Temple's inequality by Wick ordering in two dimensions

(a) A particle in two dimensions has H = −∇² + V with V = 2x⁴ − x²y²/5 + y⁴/10 + x² + y² (ħ²/2m = 1). E₀ is its lowest energy. Enclose E₀ from the mean and variance of H in a Gaussian.
(b) As in (a), with V = 2x⁴ − x²y²/5 + y⁴/10 + 4x² + y².

Bounds are rounded outwards (lower ones down, upper ones up), and energy variances are rounded up. Gaps and percentages come from the rounded numbers as printed.

(a) The ground state is unchanged by every reversal of coordinates that keeps V; let E₁ be the next such level. With V₀ = 9x²/4 + y²,
  V − V₀ = 2(x² − y²/20 − 5/16)² + (19/200)(y² − 25/76)² − 125/608
V₀'s first such excited state is the one that grows as y² times its Gaussian, at 3/2 + 1 + 2 + 2 = 13/2, so E₁ ≥ 13/2 − 125/608 > 31/5 = ρ. If E₁ ≥ ρ, then (H − E₀)(H − ρ) ≥ 0, so a state of mean energy η < ρ and variance σ² gives Temple's bounds η − σ²/(ρ − η) ≤ E₀ ≤ η.

If a Gaussian φ² gives x the variance α, the Wick powers :x²: = x² − α, :x³: = x³ − 3αx and :x⁴: = x⁴ − 6αx² + 3α² are orthogonal, with ⟨(:xⁿ:)²⟩ = n!αⁿ. Mixed powers are their products. In them, the constant term of Hφ/φ is η and the rest gives σ².

Take φ = e^(−x² − y²/2), with variances (1/4, 1/2). Then
  Hφ/φ = 2x⁴ − x²y²/5 + y⁴/10 − 3x² + 3
    = 2:x⁴: − (1/5):x²y²: + (1/10):y⁴: − (1/10):x²: + (1/4):y²: + 107/40
  σ² = 2²(3/32) + (1/5)²(1/16) + (1/10)²(3/2) + (1/10)²(1/8) + (1/4)²(1/2) ≤ 0.425
with 88% of that from :x⁴:. So η = 107/40 and E₀ ≥ 107/40 − 0.425/(31/5 − 107/40) = 14407/5640 > 2.554.

So 2.554 ≤ E₀ ≤ 2.675, a gap of 4.6% of the zero-point energy. Numerically (uncertified) E₀ ≈ 2.6494. On the same scale the lower bound misses it by 3.6%, and the upper by 0.97%.

(b) With V₀ = 4x² + 16y²/9,
  V − V₀ = 2(x² − y²/20)² + (19/200)(y² − 700/171)² − 2450/1539
V₀'s first such excited state is the one that grows as y² times its Gaussian, at 2 + 4/3 + 8/3 + 8/3 = 26/3, so E₁ ≥ 26/3 − 2450/1539 > 7 = ρ.

Take φ = e^(−3x²/2 − y²/2), with variances (1/6, 1/2). Then
  Hφ/φ = 2x⁴ − x²y²/5 + y⁴/10 − 5x² + 4
    = 2:x⁴: − (1/5):x²y²: + (1/10):y⁴: − (31/10):x²: + (4/15):y²: + 407/120
  σ² = 2²(1/54) + (1/5)²(1/36) + (1/10)²(3/2) + (31/10)²(1/18) + (4/15)²(1/2) ≤ 0.66
with 81% of that from :x²:. So η = 407/120 and E₀ ≥ 407/120 − 0.66/(7 − 407/120) > 3.208.

Take φ = e^(−5x²/4 − 9y²/16), with variances (1/5, 4/9). Then
  Hφ/φ = 2x⁴ − x²y²/5 + y⁴/10 − 9x²/4 − 17y²/64 + 29/8
    = 2:x⁴: − (1/5):x²y²: + (1/10):y⁴: + (11/180):x²: − (187/4800):y²: + 7211/2160
  σ² = 2²(24/625) + (1/5)²(64/2025) + (1/10)²(2048/2187) + (11/180)²(2/25) + (187/4800)²(32/81) ≤ 0.166
with 93% of that from :x⁴:. So η = 7211/2160 and E₀ ≥ 7211/2160 − 0.166/(7 − 7211/2160) > 3.293.

So 3.293 ≤ E₀ ≤ 3.339, a gap of 1.4% of the zero-point energy. Numerically (uncertified) E₀ ≈ 3.3310. On the same scale the lower bounds 3.208 and 3.293 miss it by 3.7% and 1.1%, and the upper bounds 3.392 and 3.339 by 1.8% and 0.24%.